A quantum dot of 22 unit cubes in three layers

Layer 1:
· · · ·
A B C D
E F G H

Layer 2:
I · · ·
J K L M
N O P Q

Layer 3:
· · · ·
R S T ·
· U V ·

Layers are stacked along z, with x to the right and y up the page. Bound the lowest eigenvalue λ of the continuum −∇² in the union of A to V, with ψ = 0 on its surface. How is the kinetic energy shared between the directions?

Bounds, including the ranges in percent, are rounded outwards (lower ones down, upper ones up). Gaps and those ranges come from the printed bounds.

Enlarging the dot lowers λ, so the enclosing 4×3×3 box gives λ ≥ π²(1/16 + 1/9 + 1/9) ≥ 2.810. The ball of the same volume 22, with a radius just under 1.7383, lies lower too (Faber–Krahn), so λ ≥ π²/1.7383² ≥ 3.266. Along a wall-to-wall chord of length ℓ, the kinetic energy is at least π²/ℓ² per unit probability. Summed over the axis-parallel chords through a point, 1/ℓ² is 1/16 + 1/9 + 1/9 = 41/144 in J; 1/16 + 1/9 + 1/4 = 61/144 in A, B, C, F, G, K, L, N, O and P; 1/9 + 1/9 + 1/4 = 17/36 in S and T; 1/16 + 1/4 + 1/4 = 9/16 in D, E, H, M and Q; 1/9 + 1/4 + 1/4 = 11/18 in U and V; 1/9 + 1/9 + 1 = 11/9 in R; and no less in I. So λ ≥ 41π²/144 ≥ 2.810.

A plane section, which costs at least its own lowest level (certified separately), can replace two of the chords. Each cube then pays for its section and for the chord normal to it.

normal | sections and their lower bounds | a cheapest cube | λ ≥
x | BFKOSU, CGLPTV 3.56; AEIJNR 4.31; DHMQ 4.93 | B: 3.56 + π²/16 | 4.17
y | ABCDJKLMRST 1.94; EFGHNOPQUV 2.28; I 19.73 | J: 1.94 + π²/9 | 3.03
z | IJKLMNOPQ 3.04; ABCDEFGH 3.08; RSTUV 4.69 | J: 3.04 + π²/9 | 4.13

The inscribed 4×2×2 box ABCDEFGHJKLMNOPQ gives λ ≤ 9π²/16 ≤ 5.552. A better trial state mixes the normalized ground states of three boxes, each extended by zero: u₁ on ABCDEFGHJKLMNOPQ (4×2×2, level 5.552), u₂ on BCFGKLOPSTUV (2×2×3, level 6.032) and u₃ on ABCJKLRST (3×1×3, level 12.07). Where they overlap, (∫uᵢuⱼ, ∫∇uᵢ·∇uⱼ) is (0.687, 2.88) for u₁u₂; (0.433, 1.82) for u₁u₃; (0.486, 2.27) for u₂u₃. These are rounded to the safe side, and ψ = 10u₁ + 7u₂ + u₃ has ∫ψ² ≥ 261.644 and ∫|∇ψ|² ≤ 1334.218, so λ ≤ 5.100.

Hersch's method gives each shared face its own number p, and adds p∫ψ² over that face to the energy on one side and −p∫ψ² on the other, which changes nothing in total. Each cube then separates into intervals with these Robin coefficients at their ends (∞ at walls), and λ is at least the lowest cube's level. The table gives each interval's two coefficients and its ground state, with rounded constants and coordinates measured within the cube, and adds up the exact levels, each rounded down.

cube | x ends: ground state | y | z | level ≥
A | (∞, −0.7): sin(0.921x) | (0.03, ∞): sin(1.59(1−y)) | (∞, −0.58): sin(1.08z) | 0.84 + 2.52 + 1.15 = 4.51
B | (0.7, 0.06): cos(0.796x − 0.72) | (0.01, ∞): sin(1.58(1−y)) | (∞, −0.48): sin(1.19z) | 0.63 + 2.48 + 1.40 = 4.51
C | (−0.06, 0.82): cos(0.750x + 0.080) | (0, ∞): cos(πy/2) | (∞, −0.44): sin(1.23z) | 0.56 + 2.46 + 1.50 = 4.52
D | (−0.82, ∞): sin(0.722(1−x)) | (0, ∞): cos(πy/2) | (∞, −0.42): sin(1.25z) | 0.52 + 2.46 + 1.55 = 4.53
E | (∞, −0.71): sin(0.906x) | (∞, −0.03): sin(1.55y) | (∞, −0.52): sin(1.14z) | 0.82 + 2.40 + 1.30 = 4.52
F | (0.71, 0.07): cos(0.808x − 0.72) | (∞, −0.01): sin(1.56y) | (∞, −0.47): sin(1.20z) | 0.65 + 2.44 + 1.43 = 4.52
G | (−0.07, 0.82): cos(0.742x + 0.094) | (∞, 0): sin(πy/2) | (∞, −0.43): sin(1.24z) | 0.54 + 2.46 + 1.52 = 4.52
H | (−0.82, ∞): sin(0.722(1−x)) | (∞, 0): sin(πy/2) | (∞, −0.42): sin(1.25z) | 0.52 + 2.46 + 1.55 = 4.53
I | (∞, ∞): sin(πx) | (−3.9, ∞): sinh(3.90(1−y)) | (∞, ∞): sin(πz) | 9.86 − 15.19 + 9.86 = 4.53
J | (∞, −0.77): sin(0.812x) | (0.32, 3.9): sin(1.44(1−y) + 0.35) | (0.58, 1.84): cos(1.35z − 0.41) | 0.65 + 2.06 + 1.81 = 4.52
K | (0.77, 0.08): cos(0.838x − 0.74) | (0.09, ∞): sin(1.63(1−y)) | (0.48, 0.87): cos(1.09z − 0.42) | 0.70 + 2.64 + 1.18 = 4.52
L | (−0.08, 1.36): sin(0.898(1−x) + 0.58) | (−0.01, ∞): sin(1.56(1−y)) | (0.44, 1.07): cos(1.13z − 0.37) | 0.80 + 2.44 + 1.27 = 4.51
M | (−1.36, ∞): sinh(1.08(1−x)) | (0, ∞): cos(πy/2) | (0.42, ∞): sin(1.80(1−z)) | −1.17 + 2.46 + 3.24 = 4.53
N | (∞, −1.21): sinh(0.811x) | (∞, −0.32): sin(1.34y) | (0.52, ∞): sin(1.85(1−z)) | −0.66 + 1.78 + 3.40 = 4.52
O | (1.21, 0.09): cos(0.981x − 0.89) | (∞, −0.09): sin(1.51y) | (0.47, 1.03): cos(1.13z − 0.39) | 0.96 + 2.28 + 1.28 = 4.52
P | (−0.09, 1.36): sin(0.890(1−x) + 0.58) | (∞, 0.01): sin(1.58y) | (0.43, 1.04): cos(1.12z − 0.37) | 0.79 + 2.48 + 1.24 = 4.51
Q | (−1.36, ∞): sinh(1.08(1−x)) | (∞, 0): sin(πy/2) | (0.42, ∞): sin(1.80(1−z)) | −1.17 + 2.46 + 3.24 = 4.53
R | (∞, −1.68): sinh(1.53x) | (∞, ∞): sin(πy) | (−1.84, ∞): sinh(1.73(1−z)) | −2.34 + 9.86 − 2.99 = 4.53
S | (1.68, 0.05): sin(1.06x + 0.56) | (0.3, ∞): sin(1.74(1−y)) | (−0.87, ∞): sin(0.616(1−z)) | 1.11 + 3.03 + 0.38 = 4.52
T | (−0.05, ∞): sin(1.54(1−x)) | (−0.04, ∞): sin(1.54(1−y)) | (−1.07, ∞): sinh(0.461(1−z)) | 2.36 + 2.38 − 0.22 = 4.52
U | (∞, 0.17): sin(1.67x) | (∞, −0.3): sin(1.35y) | (−1.03, ∞): sinh(0.301(1−z)) | 2.79 + 1.82 − 0.10 = 4.51
V | (−0.17, ∞): sin(1.45(1−x)) | (∞, 0.04): sin(1.60y) | (−1.04, ∞): sinh(0.348(1−z)) | 2.11 + 2.54 − 0.13 = 4.52

Hence λ ≥ 4.51, set by A, B, L, P and U, which beats the planes' 4.17. Subdividing tightens this. Each row below uses the optimal p on its grid for the lower bound, and Rayleigh–Ritz with piecewise triquadratic functions for the upper one. Graded parts grow as 1:3:5 from both ends.

parts per side | numbers p | functions | lower | upper | gap/upper | time
1 | 39 | 87 | 4.53 | 4.74 | 4.4% | 20 ms
2 equal | 420 | 1015 | 4.59 | 4.70 | 2.3% | 80 ms
4 equal | 3792 | 9615 | 4.633 | 4.682 | 1.0% | 1.7 s
4 graded | 3792 | 9615 | 4.644 | 4.679 | 0.75% | 1.9 s
6 graded | 13284 | 34247 | 4.659 | 4.677 | 0.38% | 23 s

Let T be the ground state's kinetic energy along one axis. Multiplying that term by t is the same as dividing lengths along the axis by √t, and the new level is at most 4.677 + (t − 1)T.

axis | t | lower | upper | hence
x | 0.64 | 4.330 | 4.359 | T ≤ 0.964
x | 1.44 | 4.997 | 5.036 | T ≥ 0.727
y | 0.64 | 3.749 | 3.783 | T ≤ 2.58
y | 1.44 | 5.730 | 5.767 | T ≥ 2.39
z | 0.64 | 4.148 | 4.175 | T ≤ 1.47
z | 1.44 | 5.216 | 5.258 | T ≥ 1.22

With 4.659 ≤ λ ≤ 4.677, T is 15% to 21% of λ along x (the best trial state has 18.1%), 51% to 56% of λ along y (the best trial state has 53.0%) and 26% to 32% of λ along z (the best trial state has 28.9%).